Squares of differential operators for a position-dependent mass

(a) On the line, with p = −i d/dx, let H = px²p + p² + 4x⁴ + (1/2)x². Enclose E₀, the infimum of ⟨H⟩.
(b) As in (a), with H = px²p + p² + 4x⁴ + x².
(c) As in (a), with H = px²p + p² + 4x⁴ + 6x².

Bounds are rounded outwards (lower ones down, upper ones up). Gaps and percentages come from the rounded numbers as printed.

(a) H is real, so take ψ real. Products are reduced by parts: ∫fψψ′ = −½∫f′ψ².

The squares
  4‖x²ψ − (7/20)ψ‖² = ⟨4x⁴ − (14/5)x² + 49/100⟩
  ‖xψ′‖² = ⟨px²p⟩
  ‖ψ′ + (9/5)xψ‖² = ⟨p² + (81/25)x² − 9/5⟩
  (3/50)‖xψ‖² = ⟨(3/50)x²⟩
add up to ⟨H − 131/100⟩, so E₀ ≥ 131/100 = 1.31.

Mixing xψ′ into the squares does better:
  4‖x²ψ + (1/2)xψ′‖² = ⟨px²p + 4x⁴ − 6x²⟩
  ‖ψ′ + (5/2)xψ‖² = ⟨p² + (25/4)x² − 5/2⟩
  (1/4)‖xψ‖² = ⟨(1/4)x²⟩
These add up to ⟨H − 5/2⟩, so E₀ ≥ 5/2 = 2.5.

The state e^(−5x²/4) has ⟨px²p⟩ = 3/4, ⟨p²⟩ = 5/4, ⟨x⁴⟩ = 3/25 and ⟨x²⟩ = 1/5, so E₀ ≤ 3/4 + 5/4 + 12/25 + 1/10 = 129/50 = 2.58.

So 2.500 ≤ E₀ ≤ 2.580, a gap of 3.9% of the height above the least value of H's Weyl symbol (2.07). Numerically (uncertified) E₀ ≈ 2.5712. On the same scale the lower bounds 1.310 and 2.500 miss it by 61% and 3.4%, and the upper by 0.43%.

(b) The squares
  4‖x²ψ − (3/8)ψ‖² = ⟨4x⁴ − 3x² + 9/16⟩
  ‖xψ′‖² = ⟨px²p⟩
  ‖ψ′ + 2xψ‖² = ⟨p² + 4x² − 2⟩
add up to ⟨H − 23/16⟩, so E₀ ≥ 23/16 > 1.437.

Mixing xψ′ into the squares does better:
  4‖x²ψ + (1/2)xψ′ + (1/12)ψ‖² = ⟨px²p + 4x⁴ − (16/3)x² − 5/36⟩
  ‖ψ′ + (5/2)xψ‖² = ⟨p² + (25/4)x² − 5/2⟩
  (1/12)‖xψ‖² = ⟨(1/12)x²⟩
These add up to ⟨H − 95/36⟩, so E₀ ≥ 95/36 > 2.638.

The state e^(−5x²/4) has ⟨px²p⟩ = 3/4, ⟨p²⟩ = 5/4, ⟨x⁴⟩ = 3/25 and ⟨x²⟩ = 1/5, so E₀ ≤ 3/4 + 5/4 + 12/25 + 1/5 = 67/25 = 2.68.

So 2.638 ≤ E₀ ≤ 2.680, a gap of 1.9% of the height above the least value of H's Weyl symbol (2.17). Numerically (uncertified) E₀ ≈ 2.6744. On the same scale the lower bounds 1.437 and 2.638 miss it by 57% and 1.7%, and the upper by 0.26%.

(c) The squares
  4‖x²ψ − (1/6)ψ‖² = ⟨4x⁴ − (4/3)x² + 1/9⟩
  ‖xψ′‖² = ⟨px²p⟩
  ‖ψ′ + (8/3)xψ‖² = ⟨p² + (64/9)x² − 8/3⟩
  (2/9)‖xψ‖² = ⟨(2/9)x²⟩
add up to ⟨H − 23/9⟩, so E₀ ≥ 23/9 > 2.555.

Mixing xψ′ into the squares does better:
  4‖x²ψ + (1/2)xψ′ + (1/12)ψ‖² = ⟨px²p + 4x⁴ − (16/3)x² − 5/36⟩
  ‖ψ′ + (10/3)xψ‖² = ⟨p² + (100/9)x² − 10/3⟩
  (2/9)‖xψ‖² = ⟨(2/9)x²⟩
These add up to ⟨H − 125/36⟩, so E₀ ≥ 125/36 > 3.472.

The state e^(−3x²/2) has ⟨px²p⟩ = 3/4, ⟨p²⟩ = 3/2, ⟨x⁴⟩ = 1/12 and ⟨x²⟩ = 1/6, so E₀ ≤ 3/4 + 3/2 + 1/3 + 1 = 43/12 < 3.584.

So 3.472 ≤ E₀ ≤ 3.584, a gap of 3.6% of the height above the least value of H's Weyl symbol (3.07). Numerically (uncertified) E₀ ≈ 3.5665. On the same scale the lower bounds 2.555 and 3.472 miss it by 33% and 3.1%, and the upper by 0.57%.